Squares of differential operators for a quartic dispersion

(a) On the line, with p = −i d/dx, let H = p⁴ + 3px²p + 2x⁴ − 4x². Enclose E₀, the infimum of ⟨H⟩.
(b) As in (a), with H = p⁴ + 3px²p + 4x⁴ − 4x².

Bounds are rounded outwards (lower ones down, upper ones up). Gaps and percentages come from the rounded numbers as printed.

(a) H is real, so take ψ real. Products are reduced by parts: ∫fψψ′ = −½∫f′ψ², ∫fψ′ψ″ = −½∫f′ψ′² and ∫fψψ″ = ∫(½f″ψ² − fψ′²).

The squares
  ‖ψ″ − (7/5)x²ψ + (17/10)ψ‖² = ⟨p⁴ + (14/5)px²p − (17/5)p² + (49/25)x⁴ − (119/25)x² + 9/100⟩
  (1/25)‖x²ψ − (1/2)ψ‖² = ⟨(1/25)x⁴ − (1/25)x² + 1/100⟩
  (1/5)‖xψ′‖² = ⟨(1/5)px²p⟩
  (17/5)‖ψ′ + (49/102)xψ‖² = ⟨(17/5)p² + (2401/3060)x² − 49/30⟩
  (47/3060)‖xψ‖² = ⟨(47/3060)x²⟩
add up to ⟨H − 23/15⟩, so E₀ ≥ 23/15 > 1.533.

Mixing xψ′ into the squares does better:
  ‖ψ″ + (7/5)x²ψ + (12/5)xψ′ + ψ‖² = ⟨p⁴ + (74/25)px²p − (22/5)p² + (49/25)x⁴ − (182/25)x² + 7/5⟩
  (1/25)‖x²ψ + xψ′‖² = ⟨(1/25)px²p + (1/25)x⁴ − (3/25)x²⟩
  (22/5)‖ψ′ + (19/22)xψ‖² = ⟨(22/5)p² + (361/110)x² − 19/5⟩
  (13/110)‖xψ‖² = ⟨(13/110)x²⟩
These add up to ⟨H − 12/5⟩, so E₀ ≥ 12/5 = 2.4.

The state e^(−x²/2) has ⟨p⁴⟩ = 3/4, ⟨px²p⟩ = 3/4, ⟨x⁴⟩ = 3/4 and ⟨x²⟩ = 1/2, so E₀ ≤ 3/4 + 9/4 + 3/2 − 2 = 5/2 = 2.5.

So 2.400 ≤ E₀ ≤ 2.500, a gap of 3.4% of the height above the least value of H's Weyl symbol (2.98). Numerically (uncertified) E₀ ≈ 2.4820. On the same scale the lower bounds 1.533 and 2.400 miss it by 32% and 2.8%, and the upper by 0.60%.

(b) The squares
  ‖ψ″ − (3/2)x²ψ + (13/10)ψ‖² = ⟨p⁴ + 3px²p − (13/5)p² + (9/4)x⁴ − (39/10)x² − 131/100⟩
  (7/4)‖x²ψ − (3/5)ψ‖² = ⟨(7/4)x⁴ − (21/10)x² + 63/100⟩
  (13/5)‖ψ′ + (11/13)xψ‖² = ⟨(13/5)p² + (121/65)x² − 11/5⟩
  (9/65)‖xψ‖² = ⟨(9/65)x²⟩
add up to ⟨H − 72/25⟩, so E₀ ≥ 72/25 = 2.88.

The state e^(−2x²/3) has ⟨p⁴⟩ = 4/3, ⟨px²p⟩ = 3/4, ⟨x⁴⟩ = 27/64 and ⟨x²⟩ = 3/8, so E₀ ≤ 4/3 + 9/4 + 27/16 − 3/2 = 181/48 < 3.771.

So 2.880 ≤ E₀ ≤ 3.771, a gap of 28% of the height above the least value of H's Weyl symbol (3.23). Numerically (uncertified) E₀ ≈ 3.7272. On the same scale the lower bound misses it by 26%, and the upper by 1.4%.